Delsarte–Yudin bounds for 108 pure states on ℂP² with the Coulomb repulsion 1/r

N = 108 pure states of a system with 3 levels act as classical particles. Unit vectors x and y have the distance r = √(1 − |⟨x,y⟩|²). The energy E sums 1/r over all 5778 pairs, and E₀ is its minimum.

Bounds are rounded outwards (lower ones down, upper ones up). Gaps come from the printed bounds, and shares of the gap are rounded so that they add up.

With t = |⟨x,y⟩|², a pair has f(t) = 1/(1 − t)^(1/2). The zonal polynomials of ℂP² are P₁ = (3t − 1)/2, P₂ = (10t² − 8t + 1)/3, P₃ = (35t³ − 45t² + 15t − 1)/4, P₄ = (126t⁴ − 224t³ + 126t² − 24t + 1)/5, P₅ = (462t⁵ − 1050t⁴ + 840t³ − 280t² + 35t − 1)/6, … By the addition theorem, each structure factor S_k = 1 + (1/54) Σ_pairs P_k(t) is a sum of squares. For h = Σ c_k P_k,
E = 5832 c₀ − 54 h(1) + Σ_pairs (f − h) + 54 Σ_(k≥1) c_k S_k,
so E₀ ≥ 5832 c₀ − 54 h(1) if h ≤ f and c₁, c₂, … ≥ 0.

Where should h touch f? The uniform moments are ⟨t^j⟩ = 1/3, 1/6, 1/10, 1/15, 1/21, 1/28, 1/36, … If S₁ to S_m vanished, a particle's 107 partners would have Σ t^j = 108⟨t^j⟩ − 1 = 35, 17, 49/5, 31/5, 29/7, 20/7, 2, … up to j = m. Rule m, the Gauss or Radau quadrature for these sums, puts w partners at each root t of a polynomial. As f's derivatives are nonnegative, its Hermite interpolant there is an h ≤ f. Each has c_k ≥ 0, and proves E₀ ≥ 54 Σ w f. The last column is the rule's own 1 + Σ w P_(m+1)(t), which no real configuration can make negative. All entries are calculated from the unrounded t and w.
m | polynomial | t (w) | f(t) | lower bound | S_(m+1)
1 | 107t − 35 | 0.327 (107) | 1.219 | 7043 | −19
2 | t(35t − 17) | 0 (34.94), 17/35 (72.06) | 1.000, 1.394 | 7312 | −14
3 | 55t² − 42t + 5 | 0.148 (66), 0.616 (41) | 1.083, 1.614 | 7433.4 | −6.6
4 | t(75t² − 70t + 13) | 0 (16.62), 0.256 (62.22), 0.677 (28.16) | 1.000, 1.159, 1.761 | 7470.1 | −4.2
5 | 105t³ − 120t² + 35t − 2 | 0.075 (37.6), 0.355 (48.34), 0.713 (21.06) | 1.040, 1.245, 1.865 | 7483.12 | −0.60
6 | t(112t³ − 133t² + 42t − 3) | 0 (4.8), 0.101 (36.7), 0.371 (45.16), 0.716 (20.34) | 1.000, 1.055, 1.260, 1.877 | 7483.91 | 4.3
At m = 7, 168t⁴ + 168t³ − 357t² + 118t − 7 has a root outside (0, 1). Rule 6 has S₈ = 2.0, S₉ = −2.8, S₁₀ = 2.5, S₁₁ = 0.75, S₁₂ = 1.4.

For an explicit h of degree 4, round the nodes to 0, 0.25, 0.25, 0.7, 0.7 (doubled where h is tangent). Calculated unrounded and shown to 5 decimals, f's divided differences are
order 0: 1, 1.1547, 1.1547, 1.82574, 1.82574
order 1: 0.6188, 0.7698, 1.4912, 3.0429
order 2: 0.60399, 1.60312, 3.44822
order 3: 1.42732, 4.10024
order 4: 3.81845
h = 1 + 0.6188t + 0.60399t(t − 0.25) + 1.42732t(t − 0.25)² + 3.81845t(t − 0.25)²(t − 0.7)
= 1 + 0.38995t + 1.46544t² − 3.15482t³ + 3.81845t⁴
= 1.31331 + 0.94333 P₁ + 0.6956 P₂ + 0.41526 P₃ + 0.15153 P₄.
Here f − h = t(t − 0.25)²(t − 0.7)² f⁽⁵⁾(ξ)/120 ≥ 0, h(1) = 3.51903 and E₀ ≥ 7469.

Rule 6 violates S₉ ≥ 0. Linear programs go further, with h ≤ f proved in interval arithmetic.
degree | k > 6 held at S_k ≈ 0 | nearest shells t (w) with w ≥ 0.01, uncertified | lower bound | next S_k ≤ −0.002 (k ≤ 22) | seconds
9 | 9 | 0.223 (19.27), 0.391 (36.96), 0.718 (19.94) | 7484.13 | S₁₀ = −0.020 | 0.07
10 | 9, 10 | 0.224 (19.31), 0.391 (36.8), 0.718 (19.94) | 7484.13 | S₁₃ = −0.15 | 0.07
13 | 9, 13 | 0.239 (17.29), 0.393 (35.82), 0.718 (19.92) | 7484.13 | – | 0.1

The best of 626 numerical descents has, numerically, 108 inequivalent sites, with t from 4×10⁻⁵ to 0.785. Its verified energy gives 7484.13 ≤ E₀ ≤ 7486.92. Random positions average 7704.0, so the correlation energy (the amount that the upper bound saves) is 217.1. Relative to the correlation energy, the gap is 204% at degree 1, 81% at 2, 25% at 3, 7.7% at 4, 1.8% at 5, 1.4% at 6, 1.3% at 9, 1.3% at 10 and 1.3% at 13.

Of the remaining gap of 2.79, Σ (f − h) supplies 38.4% (all shares are uncertified, and from unrounded values). Here the trial's pairs are assigned to the relaxed optimum's nearest shell in t:
r | partners, relaxed | partners, trial | share of gap
0.531 | 19.9 | 20.17 | 31.2%
0.779 | 35.8 | 32.39 | 4.3%
0.872 | 17.3 | 17.39 | 0.1%
0.915 | 3.58 | 10.43 | under 0.1%
0.968 | 30.4 | 26.63 | 2.8%
The S_k supply 61.6%, with 3.4% from those that the next table leaves out. Forbidding P_k at degree 13 adds the last column to the relative gap. A 0 means zero within the solvers' tolerance.
k | c_k | relaxed S_k | trial S_k | share of gap | loss
1 | 0.977 | 0 | 1.3×10⁻⁶ | under 0.1% | 619%
2 | 0.774 | 0 | 0.00016 | 0.2% | 168%
4 | 0.300 | 0 | 0.0048 | 2.8% | 20%
5 | 0.123 | 0 | 0.032 | 7.7% | 6.0%
6 | 0.0265 | 0 | 0.86 | 44.4% | 0.068%
7 | 0 | 4.7 | 3.1 | 0% | 0
8 | 0 | 0.34 | 0.77 | 0% | 0
9 | 0.00358 | 0 | 0.45 | 3.1% | 0.10%

No slack term can exceed the gap, so a ground state has every r ≥ 0.15 (by interval bounds on the last f − h; the trial's least is 0.463) and S₁ ≤ 2.79/(54c₁) ≤ 0.053.